Glauber dynamics of a lattice gas on the square bilayer

Every site of the square bilayer (each site has 4 in-plane bonds and 1 interlayer bond) has a particle (●) or none (○). A configuration's weight has a factor 3/2 per in-plane bond with both ends occupied, 0 per interlayer bond with both ends occupied and 3 per particle. At rate 1 each site is redrawn given the rest. Bound the generator's least nonzero decay rate Δ, for all large periodic systems whose sides are multiples of 6 cells.

All bounds and ranges are rounded outwards (lower limits down, upper ones up). The percentage width comes from the printed bounds.

Dobrushin's bound. A one-site difference between two coupled copies heals at rate 1. It spreads to a neighbour no faster than its influence, the total variation by which it changes that neighbour's law. So Δ ≥ 1 − Σ influence. Throughout, outside neighbours are treated as independent, even if shared or adjacent, which only adds cases. A site's law, as one neighbour (the partner) changes, with one row for each value of its odds:
other neighbours | odds ●:○ without the partner | P(●) if the partner is ●, ○ | influence
in-plane bond:
in-plane ●●●, interlayer ● | 0:1 | 0, 0 | 0
in-plane ●●●, interlayer ○ | 81:8 | 243/259, 81/89 | 648/23051
in-plane ●●○, interlayer ○ | 27:4 | 81/89, 27/31 | 108/2759
in-plane ●○○, interlayer ○ | 9:2 | 27/31, 9/11 | 18/341
in-plane ○○○, interlayer ○ | 3:1 | 9/11, 3/4 | 3/44
interlayer bond:
in-plane ●●●● | 243:16 | 0, 243/259 | 243/259
in-plane ●●●○ | 81:8 | 0, 81/89 | 81/89
in-plane ●●○○ | 27:4 | 0, 27/31 | 27/31
in-plane ●○○○ | 9:2 | 0, 9/11 | 9/11
in-plane ○○○○ | 3:1 | 0, 3/4 | 3/4
Here 1 − (4·3/44 + 1·243/259) is about −0.21, so it fails.

Pairs. Minus the generator is a sum H of projectors hₓ = 1 − (conditional average over site x), which commute unless adjacent, so H² ≥ H + Σ{h,h′} over bonds. Also {h,h′} ≥ −c(h + h′), with c the two sites' maximal correlation given the rest. The largest distinct values:
bond | their odds without each other | joint weights | c²
in-plane | 3:1, 3:1 | [[27,6], [6,2]] | 18²/(33·8·33·8) = 9/1936
interlayer | 243:16, 243:16 | [[0,243], [243,16]] | 59049²/(243·259·243·259) = 59049/67081
So the largest c on each bond equals the largest influence, and this gains nothing on Dobrushin.

Clusters. A semidefinite program shares the products in H² among the bonds and the connected sets of k sites, so that each set's Σb{h,h′} + Σah is ≥ 0 for every boundary. Then Δ ≥ 1 − Σa, summed over the sets that contain a site.
k | shapes | boundary cases | Δ ≥ (each a constant) | Δ ≥ (each a depends on the neighbours) | unknowns in the latter | seconds
2 | 2 | 29 | fails (≈ −0.21) | fails (≈ −0.052) | 13 | 0.03
3 | 2 | 188 | fails (≈ −0.063) | 0.00800 | 56 | 0.1
4 | 7 | 1307 | 0.0162 | 0.0333 | 162 | 5
Without the positive products of non-neighbours, k = 4 gives 0.0329.

Upper bound. Δ ≤ ⟨H²⟩/⟨H⟩ for any test function. Take Σεₓuₓ, with u = 1, 0 on ●, ○ and ε changing sign across interlayer bonds only. With dₓ = hₓuₓ, the ratio is 1 + 2Σ_bonds Re(ε*ε′)⟨dd′⟩/Σ_sites |ε|²⟨d²⟩. Each average lies between its extremes over all boundary conditions of a surrounding patch:
patch | ⟨d²⟩ | ⟨dd′⟩ in-plane | ⟨dd′⟩ interlayer | Δ ≤
10 sites (0.03 s) | 0.0415 to 0.0825 | −0.00377 to −0.00056 | 0.046 to 0.0514 | 0.416
14 sites (0.05 s) | 0.0511 to 0.0607 | −0.00244 to −0.00086 | 0.047 to 0.0507 | 0.170
20 sites (0.7 s) | 0.0528 to 0.06 | −0.00151 to −0.00125 | 0.0481 to 0.0499 | 0.115
Per cell, the last is 1 + (−8·0.00125 − 2·0.0481)/(2·0.06). So 0.0333 ≤ Δ ≤ 0.115, a width of 71% of the upper bound.